An organic radical with 10 nuclei, in a field

An electron spin 1/2 has H = 700 Sᶻ + Σ A S·I (model values, MHz) with 1 × ¹⁴N (I = 1, A = 60), 4 × ¹H (I = 1/2, A = 12), 2 × ¹⁹F (I = 1/2, A = 10), 1 × ²H (I = 1, A = −24) and 2 × ¹⁹F (I = 1/2, A = −50). Bound the lowest energy E at M = Sᶻ + Σ Iᶻ = −9/2, −1/2 and 9/2.

Bounds are rounded outwards (lower ones down, upper ones up), and the pieces' minima and the coefficients in Hψ/ψ are rounded down. Gains and percentages come from the printed bounds.

A star of bonds has no sign problem, so by Perron–Frobenius each group's total spin K is maximal in the lowest state, K = (1, 2, 1, 1, 1). Give each a piece A S·K + βSᶻ − μm, with m = Sᶻ + Kᶻ. These sum to H − μM if Σβ = 700 + 4μ, and then E ≥ μM + the sum of their minima. Their lower Breit–Rabi levels are −A/4 − μm − ½√(A²(K+½)² + 2Aβm + β²), or AK/2 ± β/2 − μm in the stretched states m = ±(K+½). With μ = 0, β = (490, 130, 80, 0, 0) gives E ≥ −278.439 − 77.967 − 45.585 − 12.000 − 25.000 = −438.991 at every M.

Barta's bound is E ≥ min Hψ/ψ for any ψ > 0, with the off-diagonal elements made negative. View a group as 2K qubits with n up, and take ψ = Π zⁿ. To the diagonal energy, flip-flops add −Σ|A|z(2K − n)/2 with the electron up, and −Σ|A|n/(2z) with it down.

M = −9/2. The basis state Sᶻ = −1/2, Kᶻ = (1, −2, −1, −1, −1) gives E ≤ −(700 + 60×1 − 12×2 − 10×1 + 24×1 + 50×1)/2 = −400. With μ = −29.78 the minima are:
  A = 60, β = 702.21, at m = 1/2: −15 + 14.89 − ½√(90² + 42132.6 + 702.21²) ≥ −368.666
  A = 12, β = 0.28, at m = −5/2 (stretched): 12 − 0.14 − 74.45 ≥ −62.590
  A = 10, β = −17.76, at m = −3/2 (stretched): 5 + 8.88 − 44.67 ≥ −30.790
  A = −24, β = −46.89, at m = −1/2: 6 − 14.89 − ½√(36² − 1125.36 + 46.89²) ≥ −33.228
  A = −50, β = −56.96, at m = −3/2 (stretched): −25 + 28.48 − 44.67 ≥ −41.190
So E ≥ −368.666 − 62.590 − 30.790 − 33.228 − 41.190 + 134.01 = −402.454. With z = (11.59, 0.2257, 0.1812, 0.2691, 0.4341), Hψ/ψ is at least:
  electron up, Σn = 1: −390.793 + 377.7n₁ + 7.354n₂ + 5.906n₃ − 8.771n₄ − 14.148n₅, least at (0, 0, 0, 0, 1): −404.941
  electron down, Σn = 2: −340 − 32.589n₁ − 32.584n₂ − 32.594n₃ − 32.594n₄ − 32.591n₅, least at (0, 0, 2, 0, 0): −405.188
So E ≥ −405.188 by Barta. Diagonalizing 20 states certifies [−402.44980, −402.44979], with ⟨Kᶻ⟩ ≈ (0.99, −2.00, −1.00, −1.00, −1.00).

M = −1/2. The basis state Sᶻ = −1/2, Kᶻ = (1, 2, −1, −1, −1) gives E ≤ −(700 + 60×1 + 12×2 − 10×1 + 24×1 + 50×1)/2 = −424. With μ = −5.6 the minima are:
  A = 60, β = 457.05, at m = 1/2: −15 + 2.8 − ½√(90² + 27423 + 457.05²) ≥ −259.394
  A = 12, β = 162.5, at m = 1/2: −3 + 2.8 − ½√(30² + 1950 + 162.5²) ≥ −85.723
  A = 10, β = 86.03, at m = −1/2: −2.5 − 2.8 − ½√(15² − 860.3 + 86.03²) ≥ −46.428
  A = −24, β = −13.23, at m = −3/2 (stretched): −12 + 6.615 − 8.4 ≥ −13.785
  A = −50, β = −14.75, at m = −3/2 (stretched): −25 + 7.375 − 8.4 ≥ −26.025
So E ≥ −259.394 − 85.723 − 46.428 − 13.785 − 26.025 + 2.8 = −428.555. With z = (8.26, 8.13, 2.88, 1, 1), Hψ/ψ is at least:
  electron up, Σn = 5: −453.52 + 277.8n₁ + 54.78n₂ + 19.4n₃, least at (0, 0, 1, 2, 2): −434.12
  electron down, Σn = 6: −340 − 33.632n₁ − 6.739n₂ − 6.737n₃, least at (2, 4, 0, 0, 0): −434.22
So E ≥ −434.22 by Barta. Diagonalizing 136 states certifies [−426.48283, −426.48282], with ⟨Kᶻ⟩ ≈ (0.99, 1.98, −0.98, −1.00, −1.00).

M = 9/2. The basis state Sᶻ = −1/2, Kᶻ = (1, 2, 1, 1, 0) gives E ≤ −(700 + 60×1 + 12×2 + 10×1 − 24×1)/2 = −385. With μ = 24 the minima are:
  A = 60, β = 290, at m = 1/2: −15 − 12 − ½√(90² + 17400 + 290²) ≥ −192.530
  A = 12, β = 73, at m = 3/2: −3 − 36 − ½√(30² + 2628 + 73²) ≥ −86.056
  A = 10, β = 49, at m = 1/2: −2.5 − 12 − ½√(15² + 490 + 49²) ≥ −42.411
  A = −24, β = 140, at m = 1/2: 6 − 12 − ½√(36² − 3360 + 140²) ≥ −72.212
  A = −50, β = 244, at m = −1/2: 12.5 + 12 − ½√(75² + 12200 + 244²) ≥ −114.570
So E ≥ −192.530 − 86.056 − 42.411 − 72.212 − 114.570 + 108 = −399.779. With z = (11.55, 61.75, 74.3, 32.38, 16.06), Hψ/ψ is at least:
  electron up, Σn = 10: −4158.12 + 376.5n₁ + 376.5n₂ + 376.5n₃ + 376.56n₄ + 376.5n₅, least at (2, 4, 2, 0, 2): −393.12
  electron down, Σn = 11: −340 − 32.598n₁ − 6.098n₂ − 5.068n₃ + 11.629n₄ + 23.443n₅, least at (2, 4, 2, 2, 1): −393.023
So E ≥ −393.12 by Barta. Diagonalizing 20 states certifies [−389.7370, −389.7369], with ⟨Kᶻ⟩ ≈ (1.00, 2.00, 1.00, 1.00, 0.004).

Each bound's distance from the upper end of E's enclosure, relative to that end's gain below the basis state. The last two bounds optimize a log ψ that is quadratic in the n's:
M | gain | pieces | Barta | quadratic, lower | quadratic, upper
−9/2 | 2.44979 | 0.17% | 112% | −402.44980 (<0.01%) | −402.44979 (<0.01%)
−1/2 | 2.48282 | 83% | 312% | −426.60 (4.7%) | −426.48252 (0.012%)
9/2 | 4.7369 | 212% | 71% | −389.7370 (<0.01%) | −389.7369 (<0.01%)